Lower bounds from smaller clusters, for charges (+3, −1, −1, −1, −1) of masses (1, 1, 1, 1, 1)

Five point charges move in continuous three-dimensional space, with H = Σ pᵢ²/2mᵢ + Σᵢ<ⱼ qᵢqⱼ/rᵢⱼ and ħ = 1. Particles 1 to 5 have charges +3, −1, −1, −1, −1 and masses 1, 1, 1, 1, 1. E is the bottom of the spectrum, at zero total momentum. No exclusion principle is imposed, as if identical particles were bosons or all had different internal states. Labels such as 12 name groups of particles. Bound E by splitting H.

Bounds are rounded outwards (lower ones down, upper ones up). Gaps, and percentages of them, come from the printed numbers.

If H is split into pieces, E is at least the sum of their ground energies. An attraction −g/r with kinetic energy νk²/2, where the momentum k is conjugate to the separation, has the ground energy −g²/(2ν). An isolated pair has ν = 1/mᵢ + 1/mⱼ:
attracting pairs | g | ν | energy alone
12, 13, 14, 15 | 3 | 2 | −2.25

Drop the repulsions (23, 24, 25, 34, 35, 45) and divide each particle's kinetic energy equally among its attractions. Rounded down, the pairs get ν₁₂ = ν₁₃ = ν₁₄ = ν₁₅ = 1.25, so E ≥ −½[4 × 9/1.25] = −14.400. Tuning the shares was found to gain under 1%.

At zero total momentum p₁ can be eliminated, and any combination Σcₙpₙ with cⱼ − cᵢ = 1 (and c₁ = 0) is conjugate to the separation of i and j. A semidefinite program picks
k₁₂ = p₂ + 0.236p₃ + 0.236p₄ + 0.236p₅, ν₁₂ = 1.713
k₁₃ = 0.236p₂ + p₃ + 0.236p₄ + 0.236p₅, ν₁₃ = 1.713
k₁₄ = 0.236p₂ + 0.236p₃ + p₄ + 0.236p₅, ν₁₄ = 1.713
k₁₅ = 0.236p₂ + 0.236p₃ + 0.236p₄ + p₅, ν₁₅ = 1.713
To three decimals, Σνk² is 1.999p₂² + 1.999p₃² + 1.999p₄² + 1.999p₅² + 1.999p₂·p₃ + 1.999p₂·p₄ + 1.999p₂·p₅ + 1.999p₃·p₄ + 1.999p₃·p₅ + 1.999p₄·p₅, and twice the kinetic energy is 2p₂² + 2p₃² + 2p₄² + 2p₅² + 2p₂·p₃ + 2p₂·p₄ + 2p₂·p₅ + 2p₃·p₄ + 2p₃·p₅ + 2p₄·p₅. Unrounded, the latter minus the former is positive semidefinite. So E ≥ −½[4 × 9/1.713] ≥ −10.508.

A triple can also keep part of a repulsion. Each takes a positive part of the kinetic form, which fixes its three ν (rounded here, with their shares of the isolated values; the rest of each is spent in triples that lack that pair). Its energy is at least inf (hφ)/φ for its Hamiltonian h and any φ > 0 (Barta). Here log φ is a polynomial of 255 terms in compactified distances, and Bernstein expansions verify the infimum. With optimized shares:
123 (and likewise 124, 125, 134, 135, 145): potential −1/r₁₂ − 1/r₁₃ + 1/r₂₃, with ν₁₂ = 0.6394 (32%), ν₁₃ = 0.6394 (32%), ν₂₃ = 0.3216 (16%). Its pair 12 alone would have −0.7820, and the triple is above −0.8397.
So E ≥ −6 × 0.8397 ≥ −5.039.

From above, 300 correlated Gaussians give E ≤ −4.657, in ball arithmetic. Relative to that energy:
pieces | E ≥ | gap | seconds
pairs, equal shares | −14.400 | 209% | –
pairs, mixed momenta | −10.508 | 126% | 0.02
triples | −5.039 | 8.2% | 17
Thus −5.039 ≤ E ≤ −4.657, from the row for triples. Triples close 93% of the gap that pairs leave.

The rest is uncertified. The triples' own trial energies add up to −5.003, so up to about 9.4% of their gap comes from bounding them, and the rest from the splitting. With the repulsions dropped, the best triples would give about −10.4. In the Gaussian state the repulsion is 3.82 (23, 24, 25, 34, 35, 45), or 65% of the pairs' gap of 5.851.

The relaxations' optimal ⟨1/r⟩, beside the Gaussian state's:
pairs | coupling | pairs' optimum | triples' optimum | Gaussians
12, 13, 14, 15 | −3 | 1.75 | 1.1 | 1.09
23, 24, 25, 34, 35, 45 | +1 | dropped | 0.54 | 0.637